Sturmian bounds for Li₂H₁₀¹⁵⁺ as an eclipsed pentagonal dumbbell

Nucleus 1 (charge 3) is at (0,0,0.3); nucleus 2 (charge 3) is at (0,0,−0.3); nuclei 3–7 (charge 1) are at height z = 0.6, 0.51 from the z axis, at azimuths 0°, 72°, …, 288°; nuclei 8–12 (charge 1) are at height z = −0.6, 0.51 from the z axis, at azimuths 0°, 72°, …, 288°. They are held fixed. An electron in ℝ³, at distances r₁, …, r₁₂ from them, has H = −½Δ − 3/r₁ − 3/r₂ − 1/r₃ − … − 1/r₁₂ in atomic units. We enclose its ground energy E.

Bounds are rounded outwards (lower ones down, upper ones up), and the ratios Mv/v up for E's lower bound and down for its upper one. Gaps and percentages of −E come from the printed bounds.

The point group D₅h makes the sites within {1,2} and {3–12} equivalent. The table gives the distances Rᵢⱼ, the potential of the other charges Zⱼ, and ⟨H⟩ (rounded up) in each nucleus's own 1s orbital. Distances, overlaps and matrices are shown rounded, but used unrounded.
site | to 1,2 | to 3–12 | Σ Zⱼ/Rᵢⱼ | 1s energy
1 | 0.6 | 0.592 (×5), 1.03 (×5) | 18.3 | −21.6
3 | 0.592, 1.03 | 0.5995 (×2), 0.970 (×2), 1.2, 1.34 (×2), 1.54 (×2) | 17.0 | −11.5
Site 1 gives E ≤ −21.6, and merging all 16 units of charge gives E ≥ −128.

In the inner product of −½Δ + k²/2, k/rᵢ = Σₙ Pᵢₙ/n, where Pᵢₙ projects on the n² Sturmians of shell n about site i (hydrogen orbitals, all with exponent k). So H ≥ −k²/2 exactly when K = Σ ZᵢPᵢₙ/n is at most k (Birman–Schwinger). Past shell N, replacing 1/n by 1/(N+1) raises K and gives a lower bound on E, while replacing it by 0 gives an upper bound. As Σₙ Pᵢₙ = 1, either leaves a finite matrix.

For N = 1, K ≤ 8 + ½Σ ZᵢPᵢ₁, and that sum's nonzero eigenvalues are those of Mᵢⱼ = S(Rᵢⱼ)Zⱼ, with the overlap S(R) = (1+kR)e^(−kR). For a positive v, the top one lies between the least and greatest (Mv)ᵢ/vᵢ (Collatz–Wielandt). At k = 9.7, S(0.592) = 0.022, S(0.5995) = 0.020, S(0.6) = 0.020, S(0.970) = 0.00085 and the rest are under 0.0005. Here are M, with its columns summed over equivalent sites, and a v:
M | 1,2 | 3–12 | v | Mv/v
1 | 3.061 | 0.111 | 1 | 3.172
3 | 0.066 | 1.043 | 1 | 1.110
So K ≤ 8 + 3.172/2 ≤ 9.7, and E ≥ −47.045.
For the upper bound, K ≥ Σ ZᵢPᵢ₁. At k = 4.3, S(0.592) = 0.278, S(0.5995) = 0.272, S(0.6) = 0.271, S(0.970) = 0.080, S(1.03) = 0.064, S(1.2) = 0.035, S(1.34) = 0.021 and S(1.54) = 0.010. Here are M, with its columns summed over equivalent sites, and a v:
M | 1,2 | 3–12 | v | Mv/v
1 | 3.814 | 1.710 | 3 | 4.383
3 | 1.026 | 1.801 | 1 | 4.879
So K reaches 4.383 ≥ 4.3, and E ≤ −9.245.

More shells, with k tuned, give these bounds in interval arithmetic. Only functions invariant under D₅h are needed, as the ground state is positive.
N | functions | tail 16/(N+1) | lower | upper | gap/(−E) | time
1 | 2 | 8 | −45.5 | −9.6 | 154% | 30 ms
2 | 7 | 16/3 | −28.8 | −14.6 | 61% | 20 ms
3 | 16 | 4 | −24.7 | −18.9 | 25% | 30 ms
4 | 30 | 16/5 | −23.8 | −21.6 | 9.4% | 30 ms
6 | 78 | 16/7 | −23.44 | −23.06 | 1.6% | 40 ms
8 | 162 | 16/9 | −23.37 | −23.22 | 0.64% | 0.1 s
12 | 473 | 16/13 | −23.332 | −23.286 | 0.20% | 0.7 s
16 | 1040 | 16/17 | −23.323 | −23.302 | 0.090% | 2.7 s
20 | 1940 | 16/21 | −23.320 | −23.308 | 0.051% | 10 s
From N = 12 to 20 the gap falls like N^−2.6. The upper bound passes site 1's −21.6 by N = 6. An uncertified Ritz calculation in 570 Gaussians gives −23.315.

A cut only misprices the weight beyond it. Here, uncertified, are the N = 20 trial state's weights ⟨Pᵢₙ⟩ in percent, the Gaussians' ⟨1/rᵢ⟩ = −∂E/∂Zᵢ, and the same derivative of the N = 2 lower bound.
site | n=1 | 2 | 3 | 4 | 5 | 6 | n>6 | ⟨1/rᵢ⟩ | at N=2
1 | 39.8 | 30.8 | 18.5 | 8.1 | 1.3 | 0.5 | 1.0 | 2.77 | 4.48
3 | 1.9 | 12.1 | 29.8 | 30.5 | 14.7 | 5.3 | 5.7 | 1.30 | 2.26
So ⟨−½Δ⟩ ≈ −23.31 + 6×2.77 + 10×1.30 ≈ 6.3. Cutting only some sites from 12 shells to 2 drops the lower bound from −23.34 to −27.42 for {3–12} (18% of −E) and −23.70 for {1,2} (1.5%).

Multiplying every length by t, at N = 12, with the nuclear repulsion U ≥ 139.7/t:
t | E | gap/(−E) | E + U at least
0.25 | [−58.705, −58.693] | 0.020% | 500
0.5 | [−38.084, −38.063] | 0.055% | 241
0.75 | [−28.722, −28.690] | 0.11% | 157
1 | [−23.332, −23.286] | 0.20% | 116
1.25 | [−19.818, −19.755] | 0.32% | 91.9
1.5 | [−17.349, −17.262] | 0.50% | 75.7
2 | [−14.14, −13.97] | 1.2% | 55.7
E rises with t (Lieb–Simon), so each row's lower bound holds out to the next, starting from −128 at t = 0. That keeps E + U above Li²⁺'s −4.5 for all t ≤ 2.